Particular solutions in a convex pentagon

The vertices are A(0, 0), B(1, 0), C(3, 1), D(1, 2) and E(0, 2), anticlockwise. Enclose the lowest eigenvalues of the continuum −∇² with hard walls.

Bounds are rounded outwards (lower ones down, upper ones up), and the relative error ε is rounded up.

In polar coordinates about a corner, with θ = 0 on the next side and continuous across the polygon, write [ν] = J_ν(2.3r) sin νθ. If ν is a multiple of 180°/angle, this vanishes on both adjacent sides. The sum u of the terms below solves −∇²u = 2.3²u exactly, and is fitted to be small on the walls. Every fit starts from an accurate finite-element estimate of the level.

corner | angle | terms | r, θ at (1, 1) | value there
A | 90° | 0.14[2] + 0.41[4] | 1.414, 45.0° | 0.0673
B | 153.43° | 0.88[1.173] + 0.35[2.346] − 0.87[3.519] + 0.05[4.693] | 1.000, 63.4° | 0.5834
C | 53.13° | −0.53[3.388] | 2.000, 26.6° | −0.2222
D | 153.43° | 0.8[1.173] − 0.29[2.346] − 0.83[3.519] | 1.000, 90.0° | 0.5292
E | 90° | 0.09[2] − 0.41[4] | 1.414, 45.0° | 0.0433

side | u at its midpoint, corner by corner | proved bound on its size along the side
AB | −0.028 + 0.160 − 0.121 = 0.011 | 0.022
BC | 0.136 − 0.209 + 0.068 = −0.005 | 0.031
CD | 0.059 − 0.196 + 0.133 = −0.004 | 0.031
DE | −0.118 + 0.158 − 0.028 = 0.012 | 0.027
EA | −0.0097 + 0.0072 − 0.0018 = −0.0043 | 0.0052

On the disc of radius 0.85 about (1, 1), the angular mean of u is 1.001 J₀(2.3r), whose square integrates to 1.001²π×0.85²(J₀² + J₁²), with J₀ = 0.250 and J₁ = 0.579 at the rim. So ‖u‖ ≥ 0.951. Then ε = (wall maximum)√area/‖u‖ ≤ 0.031√4/0.951 ≤ 0.066, and Moler–Payne puts a level between 2.3²/(1 ± ε), in [4.96, 5.67]. It is λ₁, since finite elements prove λ₂ ≥ 11.6. Longer sums, with the wavenumber refitted, give:

terms | relative error ε | lower | upper | time
16 | 0.0030 | 5.301 | 5.334 | 0.2 s
24 | 0.00019 | 5.3160 | 5.3181 | 0.2 s
32 | 6.6×10⁻⁶ | 5.317057 | 5.317128 | 0.3 s
40 | 4.7×10⁻⁷ | 5.3170899 | 5.3170950 | 0.3 s

With one corner left out and all 32 terms placed at the others, ε is 0.024 without B (ν = 1.173), 0.024 without D (ν = 1.173), 4.5×10⁻⁵ without C (ν = 3.388), 2.6×10⁻⁵ without A (ν = 2) and 2.6×10⁻⁵ without E (ν = 2).

Higher levels are enclosed in the same way, and numbered by finite-element bounds on their neighbours.

level | the one before ≤ | the next ≥ | ε, 40 terms | enclosure
2 | 5.32 | 13.7 | 6.9×10⁻⁶ | 11.75995 to 11.76012
3 | 11.8 | 19.9 | 2.9×10⁻⁶ | 13.941634 to 13.941716
4 | 14.0 | 23.2 | 2.5×10⁻⁵ | 20.2225 to 20.2236